A two-dimensional electron and a repulsive charge in a magnetic field: moment bounds

In effective atomic units H = ½(p + A)² + 1/r in the continuum plane, with A_φ = 5r and no spin. Enclose E, the lowest level that goes as e^(imφ) with m = −2.

Bounds are rounded outwards (lower ones down, upper ones up). Gaps and percentages come from the printed numbers.

The radial potential is 2/r² + 1/r − 10 + 12.5r². Without the charge, the lowest radial function is g = r² exp(−2.5r²), at 5. Write E = 5 − b. Then b < 0, and g as a trial gives b ≥ −1.49 > −5.

The true radial function ψ is positive, so μⱼ = ∫rʲgψ dr are moments of a positive measure. Testing the equation against rʲg gives (b + 5j)μⱼ₊₁ = −μⱼ + ½j(j + 4)μⱼ₋₁. From μ₀ = 1,
  μ₁ = −1/b
  μ₂ = (−μ₁ + (5/2)μ₀)/(b + 5) = (2 + 5b)/[2b(5 + b)]
  μ₃ = (−μ₂ + 6μ₁)/(b + 10) = (−62 − 17b)/[2b(5 + b)(10 + b)]
  μ₄ = (−μ₃ + (21/2)μ₂)/(b + 15) = (544 + 1126b + 105b²)/[4b(5 + b)(10 + b)(15 + b)]
  μ₅ = (−μ₄ + 16μ₃)/(b + 20) = (−30304 − 11270b − 649b²)/[4b(5 + b)(10 + b)(15 + b)(20 + b)]
  μ₆ = (−μ₅ + (45/2)μ₄)/(b + 25) = (550208 + 1060420b + 146468b² + 4725b³)/[8b(5 + b)(10 + b)(15 + b)(20 + b)(25 + b)]

So every Hankel determinant of the moments is positive. Each is cleared of positive factors here, and solved within the interval left so far.
  μ₀μ₂ − μ₁²: −2 + b² > 0, so b ≤ −1.4142.
  μ₁μ₃ − μ₂²: 580 + 90b − 236b² − 25b³ > 0, which gains nothing at this precision.
  3×3, from μ₀ to μ₄: −44000 + 73000b + 80900b² − 22800b³ − 26430b⁴ − 4371b⁵ − 200b⁶ > 0, so b ≤ −1.4629.
  3×3, from μ₁ to μ₅: 300148000 + 195476000b − 78420600b² − 76928200b³ − 23226540b⁴ − 3210438b⁵ − 202895b⁶ − 4700b⁷ > 0, so b ≥ −1.4656.
  4×4, from μ₀ to μ₆: 15753556000000 + 19895856000000b − 6164877400000b² − 16809283000000b³ − 4675236460000b⁴ + 2471977296000b⁵ + 1759869403000b⁶ + 457746680600b⁷ + 65041958800b⁸ + 5481916740b⁹ + 272915727b¹⁰ + 7398900b¹¹ + 84000b¹² > 0, so b ≤ −1.4644.

To illustrate, take b a little off the final result. At b = −1.48, μ₁ to μ₅ are 0.675676, 0.518274, 0.414998, 0.371811 and 0.338453, and the matrix from μ₁ has pivots 0.676, 0.0175 and −0.080. At b = −1.45, μ₁ to μ₄ are 0.689655, 0.509956, 0.424325 and 0.363854, and the matrix from μ₀ has pivots 1.00, 0.0343 and −0.050. So both are excluded.

Exact root isolation continues this, with abs(b) taken at the last upper bound:
last moment | degree in b | b ≥ | b ≤ | gap/abs(b) | seconds
μ₂ | 2 | −1.490 | −1.414 | 0.052 | 0.001
μ₃ | 3 | −1.490 | −1.414 | 0.052 | 0.001
μ₄ | 6 | −1.490 | −1.462 | 0.019 | 0.004
μ₅ | 7 | −1.4656 | −1.4629 | 0.0018 | 0.003
μ₆ | 12 | −1.4656 | −1.4644 | 8.2e-4 | 0.005
μ₇ | 14 | −1.46457 | −1.46444 | 8.9e-5 | 0.007
μ₈ | 20 | −1.464564 | −1.464517 | 3.2e-5 | 0.01
μ₉ | 22 | −1.4645229 | −1.4645170 | 4.0e-6 | 0.02
μ₁₀ | 30 | −1.4645229 | −1.4645205 | 1.6e-6 | 0.04
μ₁₁ | 33 | −1.46452087 | −1.46452054 | 2.3e-7 | 0.05
So 6.46452054 ≤ E ≤ 6.46452087. First-order theory gives b ≈ −√5·Γ(5/2)/Γ(3) ≈ −1.4862, which overstates the repulsion by 1.5%.